Ground-space overlaps and the gap of a qutrit chain with a matrix-product ground state

On an infinite chain with the states |0⟩, |1⟩, |2⟩, Ω has amplitudes ⋯A(s₁)A(s₂)⋯, where
A(0) = [[0,1], [0,−1]]
A(1) = [[2,1], [0,−1]]
A(2) = [[0,0], [1,−1]]
In H = Σhᵢ, each h projects 2 adjacent sites on the kernel of their density matrix in Ω. Bound the bulk gap Δ.

All bounds are rounded outwards (lower ones down, upper ones up). Percentages come from the printed bounds.

The entries of A(s₁)A(s₂) give the 2-site states that occur in Ω:
(1,1): |02⟩ + 4|11⟩ + |12⟩
(1,2): −|00⟩ − |01⟩ − |02⟩ + |10⟩ + |11⟩ − |12⟩
(2,1): −|02⟩ − |12⟩ + 2|21⟩ − |22⟩
(2,2): |00⟩ + |01⟩ + |02⟩ + |10⟩ + |11⟩ + |12⟩ + 2|20⟩ + 2|21⟩ + |22⟩
They span 4 of 9 dimensions. Products of length 2 span all 2×2 matrices and 3 sites have exactly 4 zero-energy states. So on any longer stretch those differ only by their end indices, and Ω is the infinite chain's only one.

Lower bounds. Let εₘ be the least nonzero level of m consecutive terms with open ends. Terms more than 1 apart commute, so their products are ≥ 0, and ‖h‖ ≤ 1. Squaring the block and adding its translates, as Knabe did, then gives Δ ≥ (mεₘ − 1)/(m − 1), which no length below makes positive. A semidefinite program also finds a γ for which H² − γH splits into positive m-term pieces and positive distant products, so Δ ≥ γ.
m | largest matrix | εₘ ≥ | unknowns in the program | γ | seconds
2 | 27 | 0.1385 | 15 | fails (≈ −0.30) | 0.01
3 | 81 | 0.1350 | 276 | 0.0257 | 0.1
4 | 243 | 0.1008 | 3003 | 0.0548 | 9
5 | 729 | 0.0981 | – | not run | 0.4

The transfer map E(X) = ΣA(s)XA(s)ᵀ is [[4,2,2,2], [0,−2,0,−2], [0,0,−2,−2], [1,−1,−1,3]] on X₁₁,X₁₂,X₂₁,X₂₂. From (x + 2)(x³ − 5x² − 8x + 44) = 0 its top eigenvalue is λ = 4.720, with left eigenvector L = [[1,0.1905], [0.1905,0.7198]] and right R = [[1,−0.2647], [−0.2647,0.8892]]. The next in modulus is 3.20, so the correlation length is 2.57.

Inner products of n-site ground states are entries of Eⁿ:
E²: [[18,2,2,6], [−2,6,2,−2], [−2,2,6,−2], [7,1,1,15]]
E³: [[78,26,26,46], [−10,−14,−6,−26], [−10,−6,−14,−26], [43,−3,−3,55]]
E⁴: [[358,58,58,190], [−66,34,18,−58], [−66,18,34,−58], [227,37,37,263]]
E⁵: [[1622,410,410,1054], [−322,−142,−110,−410], [−322,−110,−142,−410], [1171,117,117,1095]]
They fix δ = ‖G_XY G_YZ − G_XYZ‖, where G projects on the zero-energy states of adjacent stretches X, Y, Z. Following Fannes, Nachtergaele and Werner, cover the chain by blocks XY of m terms, s = |X| = |Z| sites apart. Each is at least εₘ(1 − G), and those projectors add up to an operator with gap at least 1 − 2δ. Averaging over the s placements gives Δ ≥ (s/m)εₘ(1 − 2δ):
2+1+2 sites: δ ≤ 0.829, no bound
2+2+2 sites: δ ≤ 0.405, Δ ≥ (2/3)·0.1350·0.19 ≥ 0.0171
3+2+3 sites: δ ≤ 0.448, Δ ≥ (3/4)·0.1008·0.104 ≥ 0.00786
3+3+3 sites: δ ≤ 0.327, Δ ≥ (3/5)·0.0981·0.346 ≥ 0.0203
Nachtergaele's martingale method instead sorts an excitation by the leftmost site Z at which it leaves the ground space. If YZ has n sites and m terms, X is infinite and δ√n < 1, then Δ ≥ εₘ(1 − δ√n)²/m:
∞+2+1 sites: δ ≤ 0.392, δ√3 ≤ 0.679, Δ ≥ 0.1385·0.321²/2 ≥ 0.00713
∞+3+1 sites: δ ≤ 0.29, δ√4 ≤ 0.58, Δ ≥ 0.1350·0.42²/3 ≥ 0.00793
∞+4+1 sites: δ ≤ 0.17, δ√5 ≤ 0.381, Δ ≥ 0.1008·0.619²/4 ≥ 0.00965
∞+5+1 sites: δ ≤ 0.121, δ√6 ≤ 0.297, Δ ≥ 0.0981·0.703²/5 ≥ 0.00969

One site has density matrix [[0.164,0.105,0.0841], [0.105,0.596,0.150], [0.0841,0.150,0.240]]. A single mode Σₓe^(ikx)(Oₓ − ⟨O⟩)Ω is orthogonal to Ω, so Δ is at most its energy f/S, where f and S are the Fourier sums over all x of ⟨O₀†HOₓ⟩ and of the connected Cₓ = ⟨O₀†Oₓ⟩. Cₓ and S come from unrounded values:
O | ⟨O⟩ | C₀, C₁, C₂ | f | k | S | Δ ≤
|0⟩⟨0| | 0.164 | 0.137, 0.00787, 0.0173 | 0.1416 + 0.005835 cos k | 0 | 0.2316 | 0.637
|0⟩⟨1| | 0.105 | 0.585, −0.0183, 0.0244 | 0.7232 + 0.1072 cos k | π | 0.7075 | 0.871
|0⟩⟨2| | 0.0841 | 0.233, 0.0286, 0.00803 | 0.3026 + 0.04861 cos k | 0 | 0.3611 | 0.973
|1⟩⟨0| | 0.105 | 0.153, −0.0183, 0.0244 | 0.1123 + 0.004988 cos k | π | 0.2749 | 0.391
|1⟩⟨1| | 0.596 | 0.241, 0.0918, 0.0698 | 0.152 − 0.00706 cos k | 0 | 0.839 | 0.173
|1⟩⟨2| | 0.150 | 0.217, −0.0260, 0.0181 | 0.1755 − 0.005718 cos k | π | 0.3561 | 0.509
|2⟩⟨0| | 0.0841 | 0.157, 0.0286, 0.00803 | 0.1595 + 0.03364 cos k | 0 | 0.2853 | 0.677
|2⟩⟨1| | 0.150 | 0.574, −0.0260, 0.0181 | 0.595 + 0.0709 cos k | π | 0.713 | 0.736
|2⟩⟨2| | 0.240 | 0.182, −0.00665, 0.0394 | 0.134 + 0.00499 cos k | π | 0.327 | 0.395
Optimizing a plane wave of one tensor that replaces the A's on 1, 2, 3, 4, 5 sites (8, 24, 72, 216, 648 parameters, 2 s) gives Δ ≤ 0.0587, 0.0582, 0.0581, 0.0581, 0.0581 at k = 0.

So 0.0548 ≤ Δ ≤ 0.0581, a width of 5.7% of the upper bound. Overlapping blocks reach 35% of the upper bound, and the martingale method 17%.